Ground-state bootstrap of a double well coupled to two harmonic modes

On the whole of ℝ³, with ħ = 1, H = ½(p_x² + p_y² + p_z²) + V and
  V = 0.25(x² − 1)² + 2(y − x)² + 0.5(z − x/2)².
Bound the ground energy E₀ on both sides.

Bounds, including derived ones, are rounded outwards (lower ones down, upper ones up). Widths and growth factors come from the printed numbers, and keep two significant digits.

Expanded, V = 0.25x⁴ + 1.625x² − 4xy − 0.5xz + 2y² + 0.5z² + 0.25. The ground state is invariant under (x, y, z) → (−x, −y, −z). The partial derivatives of V are
  V_x = x³ + 3.25x − 4y − 0.5z
  V_y = −4x + 4y
  V_z = −0.5x + z
Stationarity, ⟨[H, O]⟩ = 0, gives
  O = xp_x: ⟨p_x²⟩ = ⟨x⁴⟩ + 3.25⟨x²⟩ − 4⟨xy⟩ − 0.5⟨xz⟩
  O = yp_y: ⟨p_y²⟩ = −4⟨xy⟩ + 4⟨y²⟩
  O = zp_z: ⟨p_z²⟩ = −0.5⟨xz⟩ + ⟨z²⟩
  O = xp_y − yp_x: −⟨x³y⟩ − 4⟨x²⟩ + 0.75⟨xy⟩ + 4⟨y²⟩ + 0.5⟨yz⟩ = 0
  O = xp_z − zp_x: −⟨x³z⟩ − 0.5⟨x²⟩ − 2.25⟨xz⟩ + 4⟨yz⟩ + 0.5⟨z²⟩ = 0
So E₀ = ⟨ε⟩, with ε = 0.75x⁴ + 3.25x² − 8xy − xz + 4y² + z² + 0.25.

Every state has ⟨O†O⟩ ≥ 0, and the ground state also has ⟨O†[H, O]⟩ ≥ 0, as O cannot lower its energy. For O = ∂_x + W, with a polynomial W, these are ⟨P⟩ ≥ 0 and ⟨N⟩ ≥ 0, where
  P = xV_x + W² − W_x, N = ½V_xx − 2WV_x + 0.5|∇W|², and likewise in the other variables.

From below:
  O = ∂_x + 1.6x − 1.2y − 0.25z: P₁ = x⁴ + 5.81x² − 7.84xy − 1.3xz + 1.44y² + 0.6yz + 0.0625z² − 1.6
  O = ∂_y − 1.2x + 1.5y − 0.13z: P₂ = 1.44x² − 7.6xy + 0.312xz + 6.25y² − 0.39yz + 0.0169z² − 1.5
  O = ∂_z − 0.25x − 0.13y + 0.94z: P₃ = 0.0625x² + 0.065xy − 0.97xz + 0.0169y² − 0.2444yz + 1.8836z² − 0.94
  ε − 0.5P₁ − 0.5P₂ − 0.5P₃ = 0.25x⁴ − 0.40625x² − 0.3125xy − 0.021xz + 0.14655y² + 0.0172yz + 0.0185z² + 2.27
This equals 1.93 + Σ vᵀGv, where the positive pivots of G's Gaussian elimination show that it is a sum of squares:
  v = (x², 1), G = [0.25, −0.288125; −0.288125, 0.34], pivots ≈ 0.25, 0.0079
  v = (z, y, x), G = [0.0185, 0.0086, −0.0105; 0.0086, 0.14655, −0.15625; −0.0105, −0.15625, 0.17], pivots ≈ 0.019, 0.14, 0.0033
Hence E₀ ≥ 1.93.

Give weight 1 to x and weight 2 to y, z and each momentum. Both conditions, for all O up to a total weight, and stationarity, for products of two such O, form a semidefinite program in the moments. Its least and greatest ⟨H⟩ bound E₀, and its duals are checked exactly. The width between the bounds is relative to the zero-point energy, E₀ − min V ≈ 2.25.

constraints | free moments | lower | upper | width | seconds
⟨V⟩ with position moments only | 7 | 0 | none | — | 0.01
weight 2, without ⟨O†[H, O]⟩ ≥ 0 | 6 | 2.01 | none | — | 0.02
weight 2 (8 operators) | 6 | 2.01 | 2.37 | 0.16 | 0.03
weight 3 (14 operators) | 15 | 2.238 | 2.315 | 0.034 | 0.05
weight 4 (35 operators) | 31 | 2.251021 | 2.251109 | 3.9×10⁻⁵ | 0.3
weight 5 (56 operators) | 69 | 2.25104908 | 2.25104988 | 3.6×10⁻⁷ | 1

Trial states give E₀ ≤ 2.68 (Hartree product) and E₀ ≤ 2.25104937 (24 oscillator states a variable). The bootstrap's upper bound passes the first at weight 2.

With constraints left out at weight 4, each bound's distance from the opposite end of the best interval, [2.25104908, 2.25104937], grows by the factor in brackets:

restriction | lower | upper
momenta appear in no product | 2.231 (×710) | 2.37 (×2000)
no product of two momenta | 2.25008 (×34) | 2.2586 (×130)
no O above weight 2 mixes variables | 2.2455 (×200) | 2.307 (×930)
⟨O†O⟩ only without momenta | 1.59 (×23000) | 2.280 (×480)
no O of weight 4 acts on y | 2.2492 (×65) | 2.2553 (×71)

The same constraints bound other means. The further columns are uncertified.

mean of | certified at weight 4 | a loose optimum at weight 2, without ⟨O†[H, O]⟩ ≥ 0 | Hartree product state
x² | [0.6001, 0.6012] | 1.11 | 0.56
y² | [0.6560, 0.6572] | 1.14 | 0.59
z² | [0.57906, 0.57932] | 0.69 | 0.58
xy | [0.4540, 0.4552] | 0.95 | 0.34
yz | [0.17618, 0.17670] | 0.41 | 0.17
xz | [0.18889, 0.18942] | 0.43 | 0.17
x⁴ | [0.8914, 0.8930] | 1.23 | 0.70
p_x² | [0.93122, 0.93161] | 0.82 | 1.10

The covariance of x and y is in [0.4540, 0.4552], so they are correlated. The variance of x is at least 0.6, so the dipole sum rule makes its polarizability at least 4 × 0.6² ≥ 1.440. The harmonic approximation min V + ½Σω, with min V ≈ 0 and ω ≈ 0.82, 1.13, 3.05, gives 2.5, which is provably too high.